Moment bounds for a linear bridge between formally t₂g³ and t₂g⁴ ions

The cluster has eight orbitals and 11 electrons, with model parameters in eV:
- ions A and B: orbitals xz, yz and xy at ε = −9.9, with xz and yz raised by 0.5; U = 5, J = 0.8
- ligand L: orbitals x and y at ε = −8; U = 4, J = 0.8
Each atom has Σ εᵢnᵢ + U Σ nᵢ↑nᵢ↓, plus Kanamori's (U − 5J/2)nᵢnⱼ − 2J Sᵢ·Sⱼ + J(c†ᵢ↑c†ᵢ↓cⱼ↓cⱼ↑ + h.c.) for each pair of its orbitals. The hopping −t Σσ (c†ᵢσ cⱼσ + h.c.) has t = 0.5 for A(xz)–L(x), A(yz)–L(y), B(xz)–L(x) and B(yz)–L(y).

E(S) is this finite model's lowest energy with total spin S, measured from −55.9 eV, the rounded minimum without hopping. Do high-degree operators on single atoms or bilinears between atoms give the better lower bound?

Bounds are rounded outwards (lower ones down, upper ones up). Gaps and percentages come from the printed numbers, and those marked ≤ are rounded up.

Writing n(s) for n electrons with spin s, the interacting atoms have these lowest energies at and near their fillings:
- A and B: 2(0) at −15.346; 2(1) at −16.7; 3(1/2) at −18.643; 3(3/2) at −20.9; 4(0) at −17.4; 4(1) at −19; 5(1/2) at −14
- L: 2(0) at −12.8; 2(1) at −14.4; 3(1/2) at −16; 4(0) at −16

Without hopping, a lowest state has 3(3/2) on A, 4(0) on L and 4(1) on B, at −20.9 − 16 − 19. With it, numerical eigenvectors give E(1/2) ≤ −0.3019, E(3/2) ≤ −0.2972 and E(5/2) ≤ −0.2893. For certified lower bounds we minimize ⟨H⟩ over symmetric moments that make ⟨X†Y⟩ positive semidefinite for X and Y in one list for the whole cluster, in a state annihilated by Σnᵢ − 11, by the total Sᶻ − S and S⁺, and by operators that lead to an impossible sector. The list always has 1, c, c† and the bilinears within each atom.

One route adds the bilinears between atoms, which gives the D, Q and G conditions. The other makes each interacting atom's density matrix positive, and adds the spin-½ parts of its cubic operators c†cc and quintic ones c†c†ccc, with adjoints, in which just one orbital, a hopping one, appears an odd number of times. For example, with A's orbitals numbered in order, the commutator of c₁↑ with that atom's energy is −9.4c₁↑ + 5n₁↓c₁↑ + 2.6n₂↑c₁↑ + 3.4n₂↓c₁↑ − 0.8S⁻₂c₁↓ + 0.8c†₁↓c₂↓c₂↑ + 2.6n₃↑c₁↑ + 3.4n₃↓c₁↑ − 0.8S⁻₃c₁↓ + 0.8c†₁↓c₃↓c₃↑. Spin dressing adds Sᶻc↑ + S⁻c↓, with an ion's spin and another atom's hopping electron.

constraints | moments for each S | seconds | E(1/2) ≥ | E(3/2) ≥ | E(5/2) ≥ | gap/|E(1/2)|
atomic density matrices | 135, 135, 135 | 0.8 | −0.938 | −0.703 | −0.3857 | 211%
those + cubic | 283, 283, 283 | 3.2 | −0.474 | −0.430 | −0.2942 | 57%
those + cubic + quintic | 1373, 1373, 1373 | 104 | −0.404 | −0.3819 | −0.2930 | 34%
DQG | 208, 208, 208 | 0.9 | −0.799 | −0.788 | −0.2899 | 165%
DQG + atomic density matrices | 249, 249, 249 | 2.7 | −0.4001 | −0.3852 | −0.2899 | 33%
both routes | 1451, 1451, 1451 | 63 | −0.3708 | −0.3529 | −0.2897 | 23%
both + spin dressing | 1659, 1659, 1659 | 111 | −0.3180 | −0.3106 | −0.2895 | 5.3%

For the doublet, which hopping takes down to −0.302 eV, DQG leaves 4.9 times the gap that the atomic route does. The trial states put the quartet 4.7 meV above the doublet, but the best bracket on E(3/2) is 13.4 meV wide, so the table doesn't prove that order. These are some uncertified optimal moments for S = 1/2, each rounded on its own, where a hop is Σσ (c†c + h.c.).

mean of | first row | with cubic | DQG | last row | trial state, symmetrized
electrons in A(xz) | 1.000 | 1.020 | 1.060 | 1.031 | 1.024
electrons in A(xy) | 1.698 | 1.559 | 1.413 | 1.490 | 1.500
electrons in L(x) | 1.802 | 1.900 | 1.967 | 1.949 | 1.952
spin squared on A | 2.529 | 2.689 | 2.764 | 2.785 | 2.792
hop A(xz)–L(x) | 0.844 | 0.458 | 0.252 | 0.317 | 0.296
spin product of A and B | −2.006 | −2.250 | −2.373 | −2.390 | −2.408

Scaling every hopping changes the comparison as follows.

S | factor | E(S) ≤ | with cubic | gap | DQG | gap
1/2 | 0.25 | −0.0192 | −0.0302 | 57% | −0.561 | 2822%
1/2 | 0.5 | −0.0766 | −0.1205 | 57% | −0.609 | 695%
1/2 | 2 | −1.1489 | −1.688 | 47% | −1.541 | 34%
1/2 | 4 | −4.0733 | −5.037 | 24% | −4.361 | 7.1%
3/2 | 0.25 | −0.0192 | −0.0282 | 47% | −0.554 | 2785%
3/2 | 0.5 | −0.0763 | −0.1116 | 46% | −0.601 | 688%
3/2 | 2 | −1.0978 | −1.495 | 36% | −1.486 | 35%
3/2 | 4 | −3.6705 | −4.466 | 22% | −3.876 | 5.6%
5/2 | 0.25 | −0.019185 | −0.01930 | 0.60% | −0.019190 | ≤0.03%
5/2 | 0.5 | −0.075756 | −0.07639 | 0.84% | −0.075803 | 0.062%
5/2 | 2 | −1.0114 | −1.0421 | 3.0% | −1.0152 | 0.38%
5/2 | 4 | −3.0641 | −3.207 | 4.7% | −3.0755 | 0.37%